Lower bounds from smaller clusters, for charges (−1, −1, +4, −1, −1) of masses (10, 5, 3, 1, 1) in a plane

Five point charges move in a continuous plane, with H = Σ pᵢ²/2mᵢ + Σᵢ<ⱼ qᵢqⱼ/rᵢⱼ and ħ = 1. Particles 1 to 5 have charges −1, −1, +4, −1, −1 and masses 10, 5, 3, 1, 1. E is the bottom of the spectrum, at zero total momentum, with identical particles symmetric in space. Labels such as 13 name groups of particles. Bound E by splitting H.

Bounds are rounded outwards (lower ones down, upper ones up), with each ν in the sums over pairs rounded down. Gaps, and percentages of them, come from the printed numbers.

If H is split into pieces, E is at least the sum of their ground energies. An attraction −g/r with kinetic energy νk²/2, where the momentum k is conjugate to the separation, has the ground energy −2g²/ν. An isolated pair has ν = 1/mᵢ + 1/mⱼ:
attracting pairs | g | ν | energy alone
13 | 4 | 13/30 | −73.85
23 | 4 | 8/15 | −60
34, 35 | 4 | 4/3 | −24

Drop the repulsions (12, 14, 15, 24, 25, 45) and divide each particle's kinetic energy equally among its attractions. Rounded down, the pairs get ν₁₃ = 0.1833; ν₂₃ = 0.2833; ν₃₄ = ν₃₅ = 13/12, so E ≥ −2[16/0.1833 + 16/0.2833 + 2 × 16/(13/12)] ≥ −346.61. Better, particle 3 gives 0.65 to 13 and 0.35 to 23. Then ν₁₃ = ν₂₃ = 0.3166; ν₃₄ = ν₃₅ = 1, and E ≥ −2[2 × 16/0.3166 + 2 × 16/1] ≥ −266.15.

At zero total momentum p₁ can be eliminated, and any combination Σcₙpₙ with cⱼ − cᵢ = 1 (and c₁ = 0) is conjugate to the separation of i and j. A semidefinite program picks
k₁₃ = 0.53p₂ + p₃ + 0.453p₄ + 0.453p₅, ν₁₃ = 0.374
k₂₃ = −0.663p₂ + 0.337p₃ − 0.042p₄ − 0.042p₅, ν₂₃ = 0.442
k₃₄ = −0.002p₂ − 0.058p₃ + 0.942p₄ + 0.01p₅, ν₃₄ = 1.151
k₃₅ = −0.002p₂ − 0.058p₃ + 0.01p₄ + 0.942p₅, ν₃₅ = 1.151
To three decimals, Σνk² is 0.299p₂² + 0.432p₃² + 1.099p₄² + 1.099p₅² + 0.199p₂·p₃ + 0.2p₂·p₄ + 0.2p₂·p₅ + 0.199p₃·p₄ + 0.199p₃·p₅ + 0.198p₄·p₅, and twice the kinetic energy is 0.3p₂² + 0.433p₃² + 1.1p₄² + 1.1p₅² + 0.2p₂·p₃ + 0.2p₂·p₄ + 0.2p₂·p₅ + 0.2p₃·p₄ + 0.2p₃·p₅ + 0.2p₄·p₅. Unrounded, the latter minus the former is positive semidefinite. So E ≥ −2[16/0.374 + 16/0.442 + 2 × 16/1.151] ≥ −213.57.

A triple can also keep part of a repulsion. Each takes a positive part of the kinetic form, which fixes its three ν (rounded here, with their shares of the isolated values; the rest of each is spent in triples that lack that pair). Its energy is at least inf (hφ)/φ for its Hamiltonian h and any φ > 0 (Barta). Here log φ is a polynomial of 255 terms in compactified distances, and Bernstein expansions verify the infimum. With optimized shares:
123: potential −3.08/r₁₃ − 2.96/r₂₃ + 1/r₁₂, with ν₁₃ = 0.3331 (77%), ν₂₃ = 0.3942 (74%), ν₁₂ = 0.1876 (63%). Its pair 13 alone would have −56.96, and the triple is above −90.898.
134 (and likewise 135): potential −0.46/r₁₃ − 1.48/r₃₄ + 1/r₁₄, with ν₁₃ = 0.04613 (11%), ν₃₄ = 0.40007 (30%), ν₁₄ = 0.29205 (27%). Its pair 34 alone would have −10.95, and the triple is above −11.197.
234 (and likewise 235): potential −0.52/r₂₃ − 1.52/r₃₄ + 1/r₂₄, with ν₂₃ = 0.06355 (12%), ν₃₄ = 0.43714 (33%), ν₂₄ = 0.33257 (28%). Its pair 34 alone would have −10.57, and the triple is above −10.720.
345: potential −1/r₃₄ − 1/r₃₅ + 1/r₄₅, with ν₃₄ = 0.3646 (27%), ν₃₅ = 0.3646 (27%), ν₄₅ = 0.5218 (26%). Its pair 34 alone would have −5.485, and the triple is above −6.162.
So E ≥ −90.898 − 2 × 11.197 − 2 × 10.720 − 6.162 ≥ −140.90.

From above, 300 correlated Gaussians give E ≤ −137.00, in ball arithmetic. Relative to that energy:
pieces | E ≥ | gap | seconds
pairs, equal shares | −346.61 | 153% | –
pairs, tuned shares | −266.15 | 94% | –
pairs, mixed momenta | −213.57 | 56% | 0.04
triples | −140.90 | 2.8% | 170
Thus −140.90 ≤ E ≤ −137.00, from the row for triples. Triples close 95% of the gap that pairs leave.

The rest is uncertified. The triples' own trial energies add up to −139.90, so up to about 26% of their gap comes from bounding them, and the rest from the splitting. With the repulsions dropped, the best triples would give about −208. In the Gaussian state the repulsion is 22.3 (12), 12.9 (14, 15), 12.4 (24, 25) and 3.59 (45), or 67% of the pairs' gap of 76.57. Each triple's mean in that state exceeds its bound. The last column is the loss, relative to |E|, of the best splitting without that triple and its copies.
triple | mean | excess, over all copies | loss without it
123 | −90.062 | 0.836 | 21%
134 (×2) | −10.573 | 1.248 | 11%
234 (×2) | −10.053 | 1.334 | 10%
345 | −5.687 | 0.475 | 2.7%

The relaxations' optimal ⟨1/r⟩, beside the Gaussian state's:
pairs | coupling | pairs' optimum | triples' optimum | Gaussians
12 | +1 | dropped | 22 | 22.3
13 | −4 | 42.8 | 37 | 37.5
14, 15 | +1 | dropped | 6.3 | 6.46
23 | −4 | 36.2 | 30 | 29.9
24, 25 | +1 | dropped | 5.8 | 6.19
34, 35 | −4 | 13.9 | 7.6 | 6.96
45 | +1 | dropped | 3.1 | 3.59